A one-dimensional cluster ABCD with contact forces

The real line holds one particle A of mass 1, one particle B of mass 1, one particle C of mass 1 and one particle D of mass 4. H = Σpᵢ²/2mᵢ + Σgᵢⱼδ(xᵢ − xⱼ) over six pairs (ħ = 1), where g(AB) = −1, g(AC) = 2, g(AD) = −1, g(BC) = −4, g(BD) = 1 and g(CD) = −2. Is ABCD stable, and where is the bottom E of its spectrum?

Decimal bounds are rounded outwards (lower ones down, upper ones up). Percentages come from the printed bounds.

A pair of reduced mass μ has the cusp exp(−κ|x|), with κ = −μg: κ(AB) = 1 × 1/2 = 1/2, κ(AC) = −2 × 1/2 = −1, κ(AD) = 1 × 4/5 = 4/5, κ(BC) = 4 × 1/2 = 2, κ(BD) = −1 × 4/5 = −4/5 and κ(CD) = 2 × 4/5 = 8/5. So AB is bound at −½ × 1/2 × 1 = −1/4, AD is bound at −½ × 4/5 × 1 = −2/5, BC is bound at −½ × 2 × 4 = −4 and CD is bound at −½ × 8/5 × 2 = −8/5.

Hall–Post: the internal kinetic energy is the sum of the pairs' relative ones with weights (mᵢ + mⱼ)/7, and each weight divides that pair's energy. Dropping the AC and BD repulsion leaves E ≥ −(1/4)/(2/7) − (2/5)/(5/7) − 4/(2/7) − (8/5)/(5/7) = −707/40 = −17.6750.

Barta: E is at least the least Hψ/ψ of any positive ψ. The product ψ of the six cusps cancels every δ, and decays in each gap at the rate a = Σκ of the pairs spanning it. With vᵢ = −∂ᵢ ln ψ/mᵢ, the twelve orderings up to reflection have
ordering | a | v | Hψ/ψ = −Σ½mv² | probability, rounded to sum to 1
ABCD | 3/10, 1, 8/5 | −3/10, −7/10, −3/5, 2/5 | −79/100 | 0.1176
ABDC | 3/10, 1, 13/5 | −3/10, −7/10, −2/5, 13/5 | −399/100 | 0.0724
ACBD | 3/10, 49/10, 8/5 | −3/10, −23/5, 33/10, 2/5 | −1639/100 | 0.0240
ACDB | 3/10, 49/10, 17/10 | −3/10, −23/5, 4/5, 17/10 | −267/20 | 0.0226
ADBC | 3/10, 3/10, 13/5 | −3/10, 0, −23/10, 13/5 | −607/100 | 0.2412
ADCB | 3/10, 3/10, 17/10 | −3/10, 0, −7/5, 17/10 | −247/100 | 0.3689
BACD | 17/10, 1, 8/5 | −17/10, 7/10, −3/5, 2/5 | −219/100 | 0.0207
BADC | 17/10, 1, 13/5 | −17/10, 7/10, −2/5, 13/5 | −539/100 | 0.0128
BCAD | 17/10, 3/10, 8/5 | −17/10, 7/5, −13/10, 2/5 | −359/100 | 0.0692
BDAC | 17/10, 49/10, 13/5 | −17/10, −4/5, 23/10, 13/5 | −35/4 | 0.0026
CABD | 13/5, 49/10, 8/5 | −13/5, −23/10, 33/10, 2/5 | −1179/100 | 0.0028
CBAD | 13/5, 3/10, 8/5 | −13/5, 23/10, −13/10, 2/5 | −719/100 | 0.0452
The least value, in ACBD, proves E ≥ −1639/100 = −16.3900. The probabilities go as 1/Πa, and averaging with their unrounded values gives E ≤ −4.1952.

The v need not be a gradient. Squaring ∂ᵢ + mᵢvᵢ proves E ≥ −max Σ½mv² whenever the separation speeds of two neighbours, before and after their exchange, add up to at least −2g: 2 for AB, −4 for AC, 2 for AD, 8 for BC, −2 for BD and 4 for CD. The optimum rounds to this, with v reversed and negated in mirror images.
ordering | v | Σ½mv²
ABCD | −0.73, −2.85, 0.44, 0.78 | 5.6413
ABDC | −0.3, −0.58, −0.55, 3.11 | 5.65425
ACBD | −0.06, −2.59, 2.12, 0.14 | 5.64225
ACDB | −0.05, −3.06, 0.62, 0.6 | 5.63185
ADBC | −0.46, −0.03, −2.06, 2.61 | 5.63545
ADCB | −0.67, −0.55, −0.23, 3.1 | 5.6609
BACD | −2.96, 1.16, −0.29, 0.52 | 5.63645
BADC | −1.58, 0.7, −0.46, 2.73 | 5.64285
BCAD | −2.54, 1.3, −1.25, 0.63 | 5.64585
BDAC | −1.09, −0.71, 2.45, 1.46 | 5.6693
CABD | −0.69, −2.16, 2.47, 0.09 | 5.6375
CBAD | −2.58, 1.58, −1.05, 0.52 | 5.66845
In ADBC, for instance, AD has 0.43 + 1.57 = 2 with DABC, DB has −2.03 + 0.03 = −2 with ABDC and BC has 4.67 + 3.33 = 8 with ADCB. Hence E ≥ −5.6693.

For an upper bound, let the rate in a gap depend freely on the two groups that it separates: a = 0.47 for A–BCD, 2.2 for B–ACD, 2.8 for C–ABD, 2 for D–ABC, 2.2 for AB–CD, 3.9 for AC–BD and 1.2 for AD–BC.
ordering | probability | v | Σ½mv² | contacts Σga
ABCD | 0.1426 | −0.47, −1.73, 0.2, 0.5 | 2.127 | −0.47 − 8.8 − 4 = −13.27
ABDC | 0.1018 | −0.47, −1.73, −0.15, 2.8 | 5.572 | −0.47 + 2.2 − 5.6 = −3.87
ACBD | 0.0804 | −0.47, −3.43, 1.9, 0.5 | 8.298 | 0.94 − 15.6 + 2 = −12.66
ACDB | 0.0731 | −0.47, −3.43, 0.425, 2.2 | 8.774 | 0.94 − 7.8 + 2.2 = −4.66
ADBC | 0.1867 | −0.47, −0.1825, −1.6, 2.8 | 5.377 | −0.47 + 1.2 − 11.2 = −10.47
ADCB | 0.2376 | −0.47, −0.1825, −1, 2.2 | 3.097 | −0.47 − 2.4 − 8.8 = −11.67
BACD | 0.0305 | −2.2, 0, 0.2, 0.5 | 2.940 | −2.2 + 4.4 − 4 = −1.8
BADC | 0.0218 | −2.2, 0, −0.15, 2.8 | 6.385 | −2.2 − 2.2 − 5.6 = −10
BCAD | 0.0558 | −2.2, 1, −0.8, 0.5 | 3.740 | −8.8 + 2.4 − 2 = −8.4
BDAC | 0.0123 | −2.2, −0.425, 1.1, 2.8 | 7.306 | 2.2 − 3.9 + 5.6 = 3.9
CABD | 0.0135 | −2.8, −1.1, 1.9, 0.5 | 6.830 | 5.6 − 3.9 + 2 = 3.7
CBAD | 0.0439 | −2.8, 1.6, −0.8, 0.5 | 6.020 | −11.2 − 1.2 − 2 = −14.4
The unrounded entries give E ≤ −4.8456, and sums of 3, 8 and 24 such functions give −4.9195, −4.9954 and −5.0589 (0.85 s).

Against E ≤ −5.0589, relative gaps are 249% for Hall–Post, 224% for Barta and 12% for the unrounded v, whose bound is −5.6448 (30 ms). Dropping the AC repulsion lowers that to −6.472. Dropping the BD repulsion lowers that to −6.353.

The same bound on the fragments gives thresholds of at least −5.5184 for A + BCD, −22/5 for AD + BC, at least −4.0001 for D + ABC, −37/20 for AB + CD, at least −1.6299 for B + ACD, at least −0.6348 for C + ABD and 0 for AC + BD. The upper bound is not below the value for A + BCD, so stability is left open.